A waveguide of width 4 with three bulges

x | 0 | 2 | 6 | 7 | 13 | 14 | 17 | 23 | 27 | 31 | 32
ceiling | 4 | 6 | 4 | 5 | 3 | 6 | 4 | 3 | 2 | 2 | 4
floor | 0 | 0 | 0 | 0 | 0 | 0 | 0 | 0 | 0 | 0 | 0

Two hard walls run straight between these heights, and level beyond them. Bound the eigenvalues λₙ of −∇² below the continuum.

Bounds are rounded outwards (lower ones down, upper ones up), and all levels with the potential V are rounded down. Gaps and percentages come from the printed numbers.

The continuum's edge is π²/16 = 0.6168503. A cross-section of width w costs at least V = π²/w², so the lowest level of −f″ + Vf is a lower bound. Trial states f(x) times the local transverse ground state instead see W = V + (π²(a² + ab + b²)/3 + (a − b)²/4)/w², where a and b are the floor's and ceiling's slopes. So every level of −f″ + Wf is an upper bound (Born–Huang).

x | w | a, b | Ww²
0 to 2 | 4 to 6 | 0, 1 | 4π²/3 + 1/4 = 13.41
2 to 6 | 6 to 4 | 0, −1/2 | 13π²/12 + 1/16 = 10.75
6 to 7 | 4 to 5 | 0, 1 | 4π²/3 + 1/4 = 13.41
7 to 13 | 5 to 3 | 0, −1/3 | 28π²/27 + 1/36 = 10.26
13 to 14 | 3 to 6 | 0, 3 | 4π² + 9/4 = 41.73
14 to 17 | 6 to 4 | 0, −2/3 | 31π²/27 + 1/9 = 11.44
17 to 23 | 4 to 3 | 0, −1/6 | 109π²/108 + 1/144 = 9.968
23 to 27 | 3 to 2 | 0, −1/4 | 49π²/48 + 1/64 = 10.09
27 to 31 | 2 | 0, 0 | π² = 9.870
31 to 32 | 2 to 4 | 0, 2 | 7π²/3 + 1 = 24.03

At the energy edge − κ², the solution that decays on the left starts with f′/f = κ. By Sturm, a level lies lower exactly if f has a node or ends with f′/f < −κ. In unit steps, integrate with each step's least V at κ = 0.45, and with its largest W at κ = 0.17. The integration carries unrounded values.

to x | w there | least V | f′/f | largest W | f′/f
1 | 5 | 0.395 | 0.296 | 0.838 | 0.347
2 | 6 | 0.274 | 0.114 | 0.536 | 0.217
3 | 11/2 | 0.274 | −0.030 | 0.356 | −0.028
4 | 5 | 0.326 | −0.124 | 0.430 | −0.201
5 | 9/2 | 0.395 | −0.165 | 0.531 | −0.325
6 | 4 | 0.487 | −0.111 | 0.672 | −0.356
7 | 5 | 0.395 | −0.148 | 0.838 | −0.186
8 | 14/3 | 0.395 | −0.197 | 0.471 | −0.381
9 | 13/3 | 0.453 | −0.196 | 0.547 | −0.690
10 | 4 | 0.526 | −0.110 | 0.641 | −1.977
11 | 11/3 | 0.617 | 0.089 | 0.763 | node
12 | 10/3 | 0.734 | 0.350 | 0.924 | –
13 | 3 | 0.888 | 0.584 | 1.140 | –
14 | 6 | 0.274 | 0.271 | 4.636 | –
15 | 16/3 | 0.274 | 0.096 | 0.402 | –
16 | 14/3 | 0.347 | 0.025 | 0.525 | –
17 | 4 | 0.453 | 0.062 | 0.715 | –
18 | 23/6 | 0.617 | 0.238 | 0.678 | –
19 | 11/3 | 0.672 | 0.390 | 0.741 | –
20 | 7/2 | 0.734 | 0.502 | 0.814 | –
21 | 10/3 | 0.806 | 0.588 | 0.897 | –
22 | 19/6 | 0.888 | 0.661 | 0.994 | –
23 | 3 | 0.984 | 0.733 | 1.108 | –
24 | 11/4 | 1.097 | 0.807 | 1.334 | –
25 | 5/2 | 1.305 | 0.922 | 1.615 | –
26 | 9/4 | 1.579 | 1.060 | 1.993 | –
27 | 2 | 1.950 | 1.223 | 2.523 | –
28 | 2 | 2.467 | 1.420 | 2.467 | –
29 | 2 | 2.467 | 1.432 | 2.467 | –
30 | 2 | 2.467 | 1.433 | 2.467 | –
31 | 2 | 2.467 | 1.433 | 2.467 | –
32 | 4 | 0.617 | 0.692 | 6.007 | –

The first ends above −0.45 with no node, so no level is below 0.4143. The second has a node, so λ₁ ≤ 0.5880. These and finer steps give these levels, where with V only the first is a bound:

step | levels with V | with W
1 | 0.4186, 0.5047, 0.5870 | 0.5852
1/4 | 0.4503, 0.5577, 0.61552 | 0.5374
1/32 | 0.4605, 0.5762 | 0.5247

Cutting off a lead 1.5 widths down with a Robin wall of coefficient κ leaves a tail that costs at least its threshold minus κ². So λₙ is at least the smaller of that and the cut region's n-th level, which finite elements bound by Lehmann–Goerisch. The same functions, with tails that decay at the rate κ, give upper bounds. Binding is the edge minus the upper bound.

n | κ | lower | upper | binding/edge | gap/binding
1 | 0.3492 | 0.494837 | 0.494849 | 19.8% | 0.0098%

Neumann cuts at x = 0 and 32 leave level 2 at or above 0.6413, so exactly one level lies below the edge. Of the binding energy of λ₁, in steps of 1/32, V gives 128%, and W gives 76%. The stepped V also has one spurious level.